Ising model on the hyperoctagon lattice, with J₁, J₂, J₃, J₄, J₄′ and J₅

The infinite hyperoctagon lattice has sites (1,0,−1), (0,0,0), (−1,1,0), (0,−1,1), repeated with periods (2,2,2), (2,−2,2) and (−2,2,2), with metric R² = x² + y² + z². Each site has a spin σ = ±1, and H = Σ J σᵢσⱼ, counting each pair once, with couplings labelled by symmetry class.

class | R² | example | pairs per site
1 | 2 | (0,0,0) to (−1,1,0) | 3/2
2 | 6 | (2,1,−1) to (0,0,0) | 3
3 | 10 | (0,0,0) to (3,1,0) | 3
4 | 12 | (0,0,0) to (−2,2,2) | 3
4′ | 12 | (0,0,0) to (2,2,2) | 1
5 | 14 | (0,0,0) to (3,2,1) | 6

Bound the ground-state energy per site, E₀, for (J₁, J₂, J₃, J₄, J₄′, J₅) = (12, 8, 6, 2, −1, 1), (6, −4, 1, 1, −3, 2), (3, −1, 2, −1, 3, 2) and (6, 2, −1, 1, 1, 1).

With spatial averages C = ⟨σᵢσⱼ⟩, the energy per site is E = (3/2)J₁C₁ + 3J₂C₂ + 3J₃C₃ + 3J₄C₄ + J₄′C₄′ + 6J₅C₅. An inequality that holds in every state of a small cluster can be averaged over all the cluster's symmetry images. That makes it a linear constraint on these moments in any configuration, periodic or not. Below, a, b, c, … are the values on a cluster's sites, in order, and brackets give the classes of their pairs. Each step adds a constraint that the last optimum violates, and minimizes E again. The steps were picked from a wider search, with the final certificate known.

For (12, 8, 6, 2, −1, 1), E = 18C₁ + 24C₂ + 18C₃ + 6C₄ − C₄′ + 6C₅. Term by term, E ≥ −73 at the moments (C₁, C₂, C₃, C₄, C₄′, C₅) = (−1, −1, −1, −1, 1, −1).
On the equilateral triangle a (1,0,−1), b (−1,1,0), c (0,−1,1) [all pairs in class 2], ⟨(a+b+c)²⟩ = 3 + 6C₂ ≥ 1, as the sum is odd, so L₁ = 1 + 3C₂ ≥ 0. It was −2 at the last optimum; now linear programming gives E ≥ −57 at (−1, −1/3, −1, −1, 1, −1).
On the 5-site cluster a (1,0,−1), b (2,1,−1), c (0,0,0), d (−1,1,0), e (0,−1,1) [ab, ac, cd, ce in class 1; ad, ae, bc, de in 2; bd in 3; be in 4], ⟨(a+b+c+d+e)²⟩ = 5 + 8C₁ + 8C₂ + 2C₃ + 2C₄ ≥ 1, so L₂ = 2 + 4C₁ + 4C₂ + C₃ + C₄ ≥ 0. It was −16/3; now E ≥ −33 at (1/3, −1/3, −1, −1, 1, −1).
On a (0,0,0), b (3,1,0), c (3,−2,1), d (0,−1,1), e (1,0,3) [ad in 1; de in 2; ab, ae, bc, cd in 3; ce in 4; ac, bd, be in 5], ⟨(a+b+c+d+e)²⟩ = 5 + 2C₁ + 2C₂ + 8C₃ + 2C₄ + 6C₅ ≥ 1, so L₃ = 2 + C₁ + C₂ + 4C₃ + C₄ + 3C₅ ≥ 0. It was −6; now E ≥ −21 at (−1/6, −1/3, −1, 1, 1, 1/2).
On (1,3,−2), (0,0,0), (3,1,0) [bc in 3; ac in 4; ab in 5], (b+c−a)² ≥ 1 gives L₄ = 1 + C₃ − C₄ − C₅ ≥ 0. It was −3/2, but (1/3, −1/3, −1, −1, 1, 1) still reaches −21.
On a (1,0,−1), b (−2,1,−1), c (0,0,0), d (0,−1,1), e (−1,2,1) [ac, cd in 1; ad, bc, be, ce in 2; ab, de in 3; ae, bd in 4], ⟨(a+b+c+d+e)²⟩ = 5 + 4C₁ + 8C₂ + 4C₃ + 4C₄ ≥ 1, so L₅ = 1 + C₁ + 2C₂ + C₃ + C₄ ≥ 0. It was −4/3; now E ≥ −55/3 at (−1/9, −1/3, −5/9, 1/3, 1, 1/9).
On a (1,0,−1), b (0,0,0), c (−1,1,0), d (0,−1,1), e (2,2,2) [ab, bc, bd in 1; ac, ad, cd in 2; be in 4′; ae, ce, de in 5], ⟨(a+b+c+d−e)²⟩ = 5 + 6C₁ + 6C₂ − 2C₄′ − 6C₅ ≥ 1, so L₆ = 2 + 3C₁ + 3C₂ − C₄′ − 3C₅ ≥ 0. It was −2/3; now E ≥ −53/3 at (−1/9, −1/3, −5/9, 1/3, 1/3, 1/9).
The certificate is E + 53/3 = (5/3)L₁ + (8/3)L₂ + (10/3)L₃ + L₄ + L₅ + L₆, in which no term is negative. From above, a search of periodic cells suggests σ = −1 only where 3x + 2z ≡ 0, 1, 2, 3, 5, 10 mod 12 (24-site cell). Per cell 20 of 36, 48 of 72, 56 of 72, 24 of 72, 8 of 24 and 64 of 144 pairs are antiparallel, which matches the optimum, so E₀ = −53/3.
Relative to the ordering energy (a uniformly random configuration’s energy minus this one’s), 53/3, the gap went 313%, 223%, 87%, 19%, 19%, 3.8%, 0, and dropping one constraint reopens it to 19% (L₁), 38% (L₂), 72% (L₃), 7.5% (L₄), 7.5% (L₅) or 3.8% (L₆). For general couplings the multipliers are (3J₂ + 4J₅ − J₁ − J₃ − 3J₄ − J₄′)/3 on L₁, (3J₁ − 2J₃ − 4J₄ + 4J₄′ + 4J₅)/6 on L₂, (J₃ − J₄ − 2J₄′ + 4J₅)/3 on L₃, J₃ − J₄ + J₄′ − 2J₅ on L₄, (2J₃ + 6J₄ + 2J₄′ − J₁ − 8J₅)/2 on L₅ and −J₄′ on L₆. Varying J₂ alone, the proof holds for J₂ ≥ 19/3. Below 19/3 the structure is beaten by σ = −1 only where 2x + y ≡ 0, 1 mod 4 (8-site cell), with moments (−1, 1, −1, −1, −1, 1).

For (6, −4, 1, 1, −3, 2), E = 9C₁ − 12C₂ + 3C₃ + 3C₄ − 3C₄′ + 12C₅. With L₁ to L₆, E ≥ −75/2 at (−1, 1, 1/2, −1, 1, −1).
On (1,0,−1), (3,1,0), (0,−1,1) [ab, ac in 2; bc in 5], (b+c−a)² ≥ 1 gives L₇ = 1 − 2C₂ + C₅ ≥ 0. It was −2; now E ≥ −99/5 at (−2/5, 0, 3/5, −1, 1, −1).
On (1,0,−1), (0,0,0), (3,2,1) [ab in 1; ac in 4; bc in 5], (a+b+c)² ≥ 1 gives L₈ = 1 + C₁ + C₄ + C₅ ≥ 0. It was −7/5; now E ≥ −75/4 at (−3/4, 0, 1/4, 3/4, 1, −1).
On (0,0,0), (3,1,0), (0,−1,1) [ac in 1; ab in 3; bc in 5], (a+b+c)² ≥ 1 gives L₉ = 1 + C₁ + C₃ + C₅ ≥ 0. It was −1/2; now E ≥ −18 at (−1, 1/3, 1/3, 1/3, 1, −1/3).
On (0,0,0), (−1,1,0), (2,2,2) [ab in 1; ac in 4′; bc in 5], (a+b−c)² ≥ 1 gives L₁₀ = 1 + C₁ − C₄′ − C₅ ≥ 0. It was −2/3, but (−1, 0, 1, 1, 1, −1) still reaches −18.
On (3,1,0), (0,3,1), (1,0,3) [all pairs in class 5], (a+b+c)² ≥ 1 gives L₁₁ = 1 + 3C₅ ≥ 0. It was −2; now E ≥ −16 at (−1, 1/3, 1/3, 1/3, 1/3, −1/3).
On (1,0,−1), (0,0,0), (3,1,0) [ab in 1; ac in 2; bc in 3], (a+b−c)² ≥ 1 gives L₁₂ = 1 + C₁ − C₂ − C₃ ≥ 0. It was −2/3, but (−2/3, 1/3, 0, 0, 2/3, −1/3) still reaches −16.
On a (0,0,0), b (3,1,0), c (0,3,1), d (2,2,2), e (1,0,3) [bd, cd, de in 2; ab, ac, ae in 3; ad in 4′; bc, be, ce in 5], ⟨(a+b+c−d+e)²⟩ = 5 − 6C₂ + 6C₃ − 2C₄′ + 6C₅ ≥ 1, so L₁₃ = 2 − 3C₂ + 3C₃ − C₄′ + 3C₅ ≥ 0. It was −2/3; now E ≥ −72/5 at (−11/15, 1/5, 1/15, 1/15, 3/5, −1/3).
On (1,0,−1), (0,0,0), (−1,1,0) [ab, bc in 1; ac in 2], (a+b+c)² ≥ 1 gives L₁₄ = 1 + 2C₁ + C₂ ≥ 0. It was −4/15; now E ≥ −100/7 at (−13/21, 5/21, 1/7, −1/21, 5/7, −1/3).
The certificate is E + 100/7 = 3L₈ + (3/7)L₁₀ + (4/7)L₁₁ + (33/7)L₁₂ + (18/7)L₁₃ + (3/7)L₁₄. Take σ = −1 only where x − z ≡ 0, 3, 6 mod 8 (8-site cell). Per cell 10 of 12, 8 of 24, 12 of 24, 12 of 24, 4 of 8 and 32 of 48 pairs are antiparallel, and the moments are (−2/3, 1/3, 0, 0, 0, −1/3), so −100/7 ≤ E₀ ≤ −14. The gap, (3/7)·(2/3) = 2/7, comes from L₁₀ = 2/3. The search did not close it.
Relative to the ordering energy, 14, the gap went 168%, 41%, 34%, 29%, 29%, 14%, 14%, 2.9%, 2.0%, and dropping one constraint widens it to 21% (L₈), 2.9% (L₁₀), 8.6% (L₁₁), 9.5% (L₁₂), 14% (L₁₃) or 2.9% (L₁₄). The simpler choice of σ = −1 only where y ≡ 1 mod 2 (4-site cell) has moments (−1/3, −1/3, −1/3, 1, 1, −1/3), so the certificate's nonzero terms are L₈ = 4/3 and L₁₂ = 4/3, and it lies 3·(4/3) + (33/7)·(4/3) = 72/7 above the lower bound.

For (3, −1, 2, −1, 3, 2), E = (9/2)C₁ − 3C₂ + 6C₃ − 3C₄ + 3C₄′ + 12C₅. With L₁ to L₁₄, E ≥ −29/2 at (−1/3, 1/3, −1/3, 1, −1, −1/3).
On (1,−1,−2), (0,0,0), (3,1,0) [ab in 2; bc in 3; ac in 4], (b+c−a)² ≥ 1 gives L₁₅ = 1 − C₂ + C₃ − C₄ ≥ 0. It was −2/3; now E ≥ −13 at (−2/3, 1/3, 0, 2/3, −1, −1/3).
On the sites of L₁₀, (a+b+c)² ≥ 1 gives L₁₆ = 1 + C₁ + C₄′ + C₅ ≥ 0. It was −1; now E ≥ −21/2 at (−1/3, 1/9, −1/3, 5/9, −1/3, −1/3).
On a (0,0,0), b (3,1,0), c (3,2,1), d (0,3,1), e (1,0,3) [bc in 1; ab, ad, ae, cd in 3; ce in 4; ac, bd, be, de in 5], ⟨(a+b+c+d+e)²⟩ = 5 + 2C₁ + 8C₃ + 2C₄ + 8C₅ ≥ 1, so L₁₇ = 2 + C₁ + 4C₃ + C₄ + 4C₅ ≥ 0. It was −4/9, but (−1/3, −1/3, −1/3, 1, −1/3, −1/3) still reaches −21/2.
On a (0,0,0), b (3,1,0), c (0,−1,1), d (1,−1,2), e (2,2,2) [ac, cd in 1; ad, be in 2; ab, de in 3; ae, bd in 4′; bc, ce in 5], ⟨(a+b+c+d+e)²⟩ = 5 + 4C₁ + 4C₂ + 4C₃ + 4C₄′ + 4C₅ ≥ 1, so L₁₈ = 1 + C₁ + C₂ + C₃ + C₄′ + C₅ ≥ 0. It was −2/3; now E ≥ −103/10 at (−7/15, 1/5, −1/5, 3/5, −1/5, −1/3).
On (0,0,0), (−1,1,0), (1,−1,2) [ab in 1; ac in 2; bc in 4], (a+b−c)² ≥ 1 gives L₁₉ = 1 + C₁ − C₂ − C₄ ≥ 0. It was −4/15; now E ≥ −141/14 at (−5/21, 5/21, −5/21, 11/21, −3/7, −1/3).
On (4,0,0), (0,−1,1), (2,2,2) [ac in 4; bc in 5; ab in a further class 7, with R² = 18], (b+c−a)² ≥ 1 gives 1 − C₄ + C₅ − C₇ ≥ 0. On a (1,4,−1), b (0,0,0), c (−1,1,0), d (3,2,1), e (2,2,2) [bc, de in 1; ad, be in 4′; ac, ae, bd, ce in 5; ab, cd in 7], ⟨(a+b+c+d+e)²⟩ = 5 + 4C₁ + 4C₄′ + 8C₅ + 4C₇ ≥ 1, so 1 + C₁ + C₄′ + 2C₅ + C₇ ≥ 0. Adding these two cancels C₇ and leaves L₂₀ = 2 + C₁ − C₄ + C₄′ + 3C₅ ≥ 0. It was −4/21; now E ≥ −213/22 at (−3/11, 3/11, −3/11, 5/11, −5/11, −3/11).
On a (2,2,−2), b (1,0,−1), c (0,0,0), d (4,0,0), e (3,2,1) [bc in 1; ab, de in 2; ae, bd in 3; ac, ad, be in 4; ce in 5; cd in a further class 6, with R² = 16], ⟨(b+c+d−a−e)²⟩ = 5 + 2C₁ − 4C₂ + 4C₃ − 6C₄ − 2C₅ + 2C₆ ≥ 1, so 2 + C₁ − 2C₂ + 2C₃ − 3C₄ − C₅ + C₆ ≥ 0. On a (−1,1,0), b (3,1,0), c (0,3,1), d (2,2,2), e (1,0,3) [ac, bd, cd, de in 2; ad, ae, bc, be, ce in 5; ab in 6], ⟨(b+c+e−a−d)²⟩ = 5 − 8C₂ + 6C₅ − 2C₆ ≥ 1, so 2 − 4C₂ + 3C₅ − C₆ ≥ 0. Adding these two cancels C₆ and leaves L₂₁ = 4 + C₁ − 6C₂ + 2C₃ − 3C₄ + 2C₅ ≥ 0. It was −4/11; now E ≥ −19/2 at (1/3, 1/3, −1/3, 1/3, −1, −1/3).
The certificate is E + 19/2 = (1/2)L₁₁ + (3/4)L₁₇ + (3/2)L₁₈ + (3/2)L₂₀ + (3/4)L₂₁. Take σ = −1 only at (1,0,−1), (0,0,0), (−1,1,0), (−1,2,1), (0,3,1), (−2,2,2), (1,3,2), (2,1,3), with periods (0,4,0), (4,0,4), (4,0,−4) (16-site cell). Per cell 8 of 24, 16 of 48, 32 of 48, 16 of 48, 16 of 16 and 64 of 96 pairs are antiparallel, which matches the optimum, so E₀ = −19/2.
Relative to the ordering energy, 19/2, the gap went 53%, 37%, 11%, 11%, 8.4%, 6.0%, 1.9%, 0, and dropping one constraint reopens it to 0.92% (L₁₇), 0.73% (L₁₈), 2.3% (L₂₀) or 1.9% (L₂₁). Dropping just L₁₁ costs nothing. For general couplings the multipliers are (3J₁ − 3J₂ − 3J₃ + 6J₄)/2 on L₇, (J₂ + 11J₃ + 10J₄′ + 4J₅ − 22J₁ − 8J₄)/2 on L₁₁, (15J₁ − 6J₃ + 6J₄ − 8J₄′)/4 on L₁₇, (12J₃ + 12J₄′ − 21J₁ − 6J₄)/2 on L₁₈, (21J₁ − 12J₃ + 6J₄ − 10J₄′)/2 on L₂₀ and (6J₃ + 4J₄′ − 9J₁ − 6J₄)/4 on L₂₁. Varying J₄ alone, the proof holds for −1 ≤ J₄ ≤ −7/8.

For (6, 2, −1, 1, 1, 1), E = 9C₁ + 6C₂ − 3C₃ + 3C₄ + C₄′ + 6C₅. With L₁ to L₂₁, E ≥ −34/3 at (−1/3, −1/3, 1, −1/3, −1/3, −1/3).
On (0,0,0), (3,1,0), (0,3,1) [ab, ac in 3; bc in 5], (b+c−a)² ≥ 1 gives L₂₂ = 1 − 2C₃ + C₅ ≥ 0. It was −4/3; now E ≥ −42/5 at (−7/15, −1/15, 1/3, −1/5, −1/5, −1/3).
On the sites of L₆, ⟨(a+b+c+d+e)²⟩ = 5 + 6C₁ + 6C₂ + 2C₄′ + 6C₅ ≥ 1, so L₂₃ = 2 + 3C₁ + 3C₂ + C₄′ + 3C₅ ≥ 0. It was −4/5; now E ≥ −8 at (−1/2, 0, 1/2, −1/2, −1/2, 0).
On a (2,1,−1), b (0,0,0), c (3,1,0), d (0,3,1), e (1,3,2) [ac, de in 1; ab in 2; bc, bd in 3; ce in 4; ad in 4′; ae, be, cd in 5], ⟨(a−b+c+d+e)²⟩ = 5 + 4C₁ − 2C₂ − 4C₃ + 2C₄ + 2C₄′ + 2C₅ ≥ 1, so L₂₄ = 2 + 2C₁ − C₂ − 2C₃ + C₄ + C₄′ + C₅ ≥ 0. It was −1; now E ≥ −178/23 at (−11/23, −1/23, 9/23, −7/23, 5/23, −5/23).
On a (1,0,−1), b (2,1,−1), c (0,0,0), d (−1,1,0), e (0,−1,1), f (−1,2,1), g (1,−1,2) [ab, ac, cd, ce, df, eg in 1; ad, ae, bc, cf, cg, de in 2; ag, bd, ef in 3; af, be, dg in 4; bf, bg, fg in 5], ⟨(a+b+c+d+e+f+g)²⟩ = 7 + 12C₁ + 12C₂ + 6C₃ + 6C₄ + 6C₅ ≥ 1, so L₂₅ = 1 + 2C₁ + 2C₂ + C₃ + C₄ + C₅ ≥ 0. It was −4/23; now E ≥ −22/3 at (−5/9, 1/9, 1/3, −1/9, 1/3, −1/3).
On a (1,0,−1), b (2,1,−1), c (0,0,0), d (−1,1,0), e (3,1,0), f (−1,2,1), g (3,2,1), k (0,3,1), l (2,2,2), m (1,3,2), add these lines, whose means follow the arrows:
  ab + ac + be + cd + df + eg + fk + gl + km + lm → 10C₁
  bg + cf + dk + el → 4C₂
  −(bd + bl + ce + ck + fl + gk) → −6C₃
  af + ag + dm + em → 4C₄
  bf + cg + dl + ek → 4C₅
Over 2¹⁰ states the least sum is −8, so L₂₆ = 4 + 5C₁ + 2C₂ − 3C₃ + 2C₄ + 2C₅ ≥ 0. It was −4/9; now E ≥ −7 at (−1/3, 0, 1/3, −1/3, 0, −1/3).
The certificate is E + 7 = (3/4)L₂₂ + (3/4)L₂₃ + (1/4)L₂₄ + (5/4)L₂₅ + (3/4)L₂₆. Take σ = −1 only where 7x + 4y − z ≡ 0, 3, 4, 9, 13, 15 mod 16 (16-site cell). Per cell 14 of 24, 32 of 48, 12 of 48, 36 of 48, 12 of 16 and 48 of 96 pairs are antiparallel, and the moments are (−1/6, −1/3, 1/2, −1/2, −1/2, 0), so E₀ = −7.
Relative to the ordering energy, 7, the gap went 62%, 20%, 14%, 11%, 4.8%, 0, and dropping one constraint reopens it to 4.8% (L₂₂), 8.6% (L₂₃), 2.0% (L₂₄), 4.8% (L₂₅) or 4.8% (L₂₆). The simpler choice of σ = −1 only where x − z ≡ 0, 3, 6 mod 8 (8-site cell) has moments (−2/3, 1/3, 0, 0, 0, −1/3), so the certificate's nonzero terms are L₂₂ = 2/3 and L₂₆ = 2/3, and it lies (3/4)·(2/3) + (3/4)·(2/3) = 1 above the lower bound.

The searches whose results were kept took 2 s.